Density-matrix bounds for the oxyallyl radical anion (C₃H₄O⁻) as the C1–C2 bond stretches, (7e, 7o)

The model geometry is planar C2v, with these bond lengths in Å: C1–C2, C2–C3 1.44; C2–O 1.26; C1–H1, C3–H4 1.09; C1–H2, C3–H3 1.09. Angles: C3–C2–C1 113°, H1–C1–C2 120°, H2–C1–C2 122°. Dihedral: C3–C2–C1–H1 180°. From there C1–C2 is set to r = 1.2, 1.44, 1.7, 2.1, 2.4, 2.9 and 3.6 Å, the pieces moving rigidly. At each point H is the Coulomb Hamiltonian of 7 electrons in the 7 natural orbitals of a ²A″ CASSCF/6-31G solution, with 12 inner orbitals (11 a′, 1 a″) kept full. This finite model is defined by its integrals in double precision, and its lower bounds say nothing about the continuum.

Orbitals at 1.44 Å (Cs labels; main atomic weights):
1 (a′): σ(C–C); C1/C3 2p 39%, C2 2s 27%, C2 2p 21%
2 (a′): σ(C–C); C2 2p 42%, C1/C3 2p 38%
3 (a″): π(C–C); C1/C3 2p 68%, C2 2p 27%
4 (a″): nonbonding π; C1/C3 2p 99%
5 (a″): π*(C–C, C–O); C2 2p 54%, C1/C3 2p 32%
6 (a′): σ*(C–C); C2 2s 39%, C1/C3 2p 27%, C1/C3 2s 21%
7 (a′): σ*(C–C); C2 2p 47%, C1/C3 2p 25%

E(r) is H's lowest doublet eigenvalue, in millihartree (mEh) from −190.611 hartree. The correlation energy will mean its depth below Φ, the high-spin determinant of these orbitals with most weight in that state. How do the lower bounds hold up along this path, and what do they prove about its shape?

Energy bounds are rounded outwards (lower ones down, upper ones up). The gaps and percentages that follow come from the printed numbers.

⟨H⟩ is linear in the one- and two-electron density matrices (the moments), so its minimum under conditions that every state obeys is a lower bound, here certified in interval arithmetic. The minimizing moments are called the optimum. With annihilators a, occupations n = a†a and their total N, ⟨B†B⟩ ≥ 0 for any linear combination B of monomials aa (D), a†a† (Q) or a†a (G). For aaa (T1) or a†aa (T2), the three-electron terms cancel in ⟨B†B + BB†⟩ ≥ 0. With S_z = S = 1/2, the sum rules are ⟨X(N↑ − 4)⟩ = ⟨X(N↓ − 3)⟩ = ⟨XS₊⟩ = 0 for X = 1 or a†a.

Full CI gives the trial state Ψ (²A″), which is numerically exact, so the gaps below are the lower bounds' own slack.
r | natural occupations | weight of Φ | correlation energy | E ≤
1.2 Å | 1.99 1.98 1.95 1.00 0.04 0.02 0.01 | 0.95 | 65.8 | −22.603
1.44 Å | 1.98 1.98 1.93 1.00 0.07 0.02 0.02 | 0.92 | 86.5 | −86.840
1.7 Å | 1.98 1.96 1.93 1.00 0.07 0.04 0.02 | 0.92 | 87.3 | −65.687
2.1 Å | 1.98 1.94 1.90 1.00 0.10 0.06 0.02 | 0.90 | 93.6 | −13.305
2.4 Å | 1.98 1.94 1.82 1.00 0.18 0.06 0.02 | 0.85 | 106 | 17.396
2.9 Å | 1.98 1.94 1.58 1.00 0.42 0.06 0.02 | 0.70 | 142 | 48.079
3.6 Å | 1.98 1.94 1.24 1.00 0.76 0.06 0.02 | 0.49 | 212 | 62.154
At 3.6 Å, Φ is a poor reference. It may lie well above the Hartree–Fock determinant, which would make the relative gaps there look smaller.

Lower bounds, with each gap as a share of the correlation energy:
r | DQ | DQG | DQG+T1 | DQG+T1+T2
1.2 Å | −198.2 (267%) | −28.66 (9.2%) | −23.917 (2.0%) | −22.746 (0.22%)
1.44 Å | −312 (260%) | −94.86 (9.3%) | −88.806 (2.3%) | −87.137 (0.34%)
1.7 Å | −359 (336%) | −74.66 (10%) | −68.09 (2.8%) | −66.082 (0.45%)
2.1 Å | −441 (457%) | −21.76 (9.0%) | −15.82 (2.7%) | −13.699 (0.42%)
2.4 Å | −498 (486%) | 9.31 (7.6%) | 14.84 (2.4%) | 17.001 (0.37%)
2.9 Å | −563 (430%) | 40.19 (5.6%) | 45.58 (1.8%) | 47.673 (0.29%)
3.6 Å | −616 (320%) | 54.26 (3.7%) | 60.07 (0.98%) | 61.793 (0.17%)
mean seconds | 0.3 | 0.4 | 0.9 | 6.5

Next is the DQG optimum, uncertified. An eigenvalue is the least value of a condition's mean square over B with coefficients of norm 1 (– if above −10⁻⁵).
r | DQG gap | largest difference from Ψ's occupations | T1 eigenvalue | T2 eigenvalue | gap closed by T1
1.2 Å | 6.057 | 0.0055 | −0.0034 | −0.0053 | 78%
1.44 Å | 8.02 | 0.010 | −0.0048 | −0.0080 | 75%
1.7 Å | 8.973 | 0.015 | −0.0069 | −0.011 | 73%
2.1 Å | 8.455 | 0.020 | −0.011 | −0.014 | 70%
2.4 Å | 8.086 | 0.025 | −0.012 | −0.016 | 68%
2.9 Å | 7.889 | 0.031 | −0.014 | −0.017 | 68%
3.6 Å | 7.894 | 0.042 | −0.014 | −0.018 | 74%

At 1.44 Å, Ψ has the leading weights |2221000⟩ 0.923, |2211100⟩ 0.038, |2201200⟩ 0.0092 (digits are occupations of that point's natural orbitals, in order). The DQG optimum violates T1, for example on orbitals 3 [π(C–C)], 4 [nonbonding π] and 5 [π*(C–C, C–O)]. Take B₁ = a₅↓a₄↑a₃↓ and B₂ = a₄↓a₃↓a₃↑ (braces are anticommutators).
rounded mean of | Ψ | DQG
{B₁†, B₁} = n₃↓n₄↑n₅↓ + (1−n₃↓)(1−n₄↑)(1−n₅↓) = 1 − n₃↓ − n₄↑ − n₅↓ + n₃↓n₄↑ + n₃↓n₅↓ + n₄↑n₅↓ | 0.0266 | 0.0271
{B₂†, B₂} = n₃↑n₃↓n₄↓ + (1−n₃↑)(1−n₃↓)(1−n₄↓) | 0.0109 | 0.0098
{B₁†, B₂} = −[n₃↓ + (1−n₃↓)]a†₄↑a†₅↓a₄↓a₃↑ = −a†₄↑a†₅↓a₄↓a₃↑ | −0.0163 | −0.0182
In the last column the cross term's size exceeds the Cauchy–Schwarz limit √(0.0271×0.0098) = 0.0163. For B = B₁ + 2B₂, ⟨B†B + BB†⟩ = 0.0271 + 4×0.0098 − 4×0.0182 = −0.0065, against 0.0050 in Ψ. Alone, this 2×2 block gives E ≥ −94.81, closing 0.6% of the gap.

That optimum also violates T2, for example on orbitals 2 [σ(C–C)] and 6, 7 [σ*(C–C)]. Take B₁ = a†₂↓a₇↑a₆↑ and B₂ = a†₆↓a₇↑a₂↑.
rounded mean of | Ψ | DQG
{B₁†, B₁} = (1−n₂↓)n₆↑n₇↑ + n₂↓(1−n₆↑)(1−n₇↑) = n₂↓ − n₂↓n₆↑ − n₂↓n₇↑ + n₆↑n₇↑ | 0.9737 | 0.9783
{B₂†, B₂} = n₂↑(1−n₆↓)n₇↑ + (1−n₂↑)n₆↓(1−n₇↑) | 0.0033 | −0.0003
{B₁†, B₂} = −[n₇↑ + (1−n₇↑)]a†₆↑a†₆↓a₂↓a₂↑ = −a†₆↑a†₆↓a₂↓a₂↑ | 0.0375 | 0.0410
The last column's −0.0003 for B₂ is already impossible, and the cross term makes it worse. For B = B₁ − 15B₂, ⟨B†B + BB†⟩ = 0.9783 − 225×0.0003 − 30×0.0410 = −0.3192, against 0.5912 in Ψ. Alone, this 2×2 block gives E ≥ −94.81, closing 0.6% of the gap.

At 1.7 Å, where the DQG gap is largest in mEh, Ψ has the leading weights |2221000⟩ 0.923, |2211100⟩ 0.017, |2201200⟩ 0.015. The DQG optimum violates T1, for example on orbitals 3 [π(C2–C3)] and 4 [π on C1]. Take B₁ = a₄↓a₃↓a₃↑ and B₂ = a₄↓a₄↑a₃↓.
rounded mean of | Ψ | DQG
{B₁†, B₁} = n₃↑n₃↓n₄↓ + (1−n₃↑)(1−n₃↓)(1−n₄↓) = 1 − n₃↑ − n₃↓ − n₄↓ + n₃↑n₃↓ + n₃↑n₄↓ + n₃↓n₄↓ | 0.0185 | 0.0174
{B₂†, B₂} = n₃↓n₄↑n₄↓ + (1−n₃↓)(1−n₄↑)(1−n₄↓) | 0.0015 | −0.0005
{B₁†, B₂} = −[n₃↓n₄↓ − (1−n₃↓)(1−n₄↓)]a†₃↑a₄↑ = (1 − n₃↓ − n₄↓)a†₃↑a₄↑ | −0.0046 | −0.0053
The last column's −0.0005 for B₂ is already impossible, and the cross term makes it worse. For B = B₁ + 3B₂, ⟨B†B + BB†⟩ = 0.0174 − 9×0.0005 − 6×0.0053 = −0.0189, against 0.0044 in Ψ. Alone, this 2×2 block gives E ≥ −74.63, closing 0.3% of the gap.

That optimum also violates T2, for example on orbitals 1 [σ(C2–C3)], 3 [π(C2–C3)], 5 [π*(C2–C3, C2–O)] and 7 [σ*(C2–C3)]. Take B₁ = a†₇↑a₅↓a₁↓ and B₂ = a†₁↑a₃↓a₁↓.
rounded mean of | Ψ | DQG
{B₁†, B₁} = n₁↓n₅↓(1−n₇↑) + (1−n₁↓)(1−n₅↓)n₇↑ = n₇↑ + n₁↓n₅↓ − n₁↓n₇↑ − n₅↓n₇↑ | 0.0251 | 0.0272
{B₂†, B₂} = (1−n₁↑)n₁↓n₃↓ + n₁↑(1−n₁↓)(1−n₃↓) | 0.0034 | −0.0004
{B₁†, B₂} = [n₁↓ + (1−n₁↓)]a†₁↑a†₅↓a₇↑a₃↓ = a†₁↑a†₅↓a₇↑a₃↓ | 0.0054 | 0.0066
The last column's −0.0004 for B₂ is already impossible, and the cross term makes it worse. For B = B₁ − 3B₂, ⟨B†B + BB†⟩ = 0.0272 − 9×0.0004 − 6×0.0066 = −0.0160, against 0.0233 in Ψ. Alone, this 2×2 block gives E ≥ −74.64, closing 0.2% of the gap.

At 3.6 Å, Ψ has the leading weights |2221000⟩ 0.490, |2201200⟩ 0.257, |2211100⟩ 0.211. The DQG optimum violates T1, for example on orbitals 3 [σ(C1–C2)], 4 [C1 2pπ] and 5 [σ*(C1–C2)]. Take B₁ = a₅↓a₄↓a₄↑ and B₂ = a₄↓a₄↑a₃↓.
rounded mean of | Ψ | DQG
{B₁†, B₁} = n₄↑n₄↓n₅↓ + (1−n₄↑)(1−n₄↓)(1−n₅↓) = 1 − n₄↑ − n₄↓ − n₅↓ + n₄↑n₄↓ + n₄↑n₅↓ + n₄↓n₅↓ | 0.000 | 0.012
{B₂†, B₂} = n₃↓n₄↑n₄↓ + (1−n₃↓)(1−n₄↑)(1−n₄↓) | 0.000 | −0.001
{B₁†, B₂} = [n₄↑n₄↓ − (1−n₄↑)(1−n₄↓)]a†₅↓a₃↓ = −(1 − n₄↑ − n₄↓)a†₅↓a₃↓ | 0.000 | 0.013
The last column's −0.001 for B₂ is already impossible, and the cross term makes it worse. For B = B₁ − B₂, ⟨B†B + BB†⟩ = 0.012 − 0.001 − 2×0.013 = −0.015, against 0.000 in Ψ. Alone, this 2×2 block, the better of two tried, gives E ≥ 54.45, closing 2.4% of the gap.

One point's lower bound and another's upper bound enclose E(3.6 Å) − E(1.44 Å), which the trial energies put at 148.994.
conditions | at least | at most | width over that
DQG | 54.26 − (−86.840) = 141.1 | 62.154 − (−94.86) = 157.014 | 11%
DQG+T1 | 60.07 − (−86.840) = 146.91 | 62.154 − (−88.806) = 150.96 | 2.7%
DQG+T1+T2 | 61.793 − (−86.840) = 148.633 | 62.154 − (−87.137) = 149.291 | 0.44%
DQG proves that 1.44 Å is the lowest of these points in this orbital space, whereas DQ cannot rule out 1.2 Å, 1.7 Å, 2.1 Å, 2.4 Å, 2.9 Å or 3.6 Å.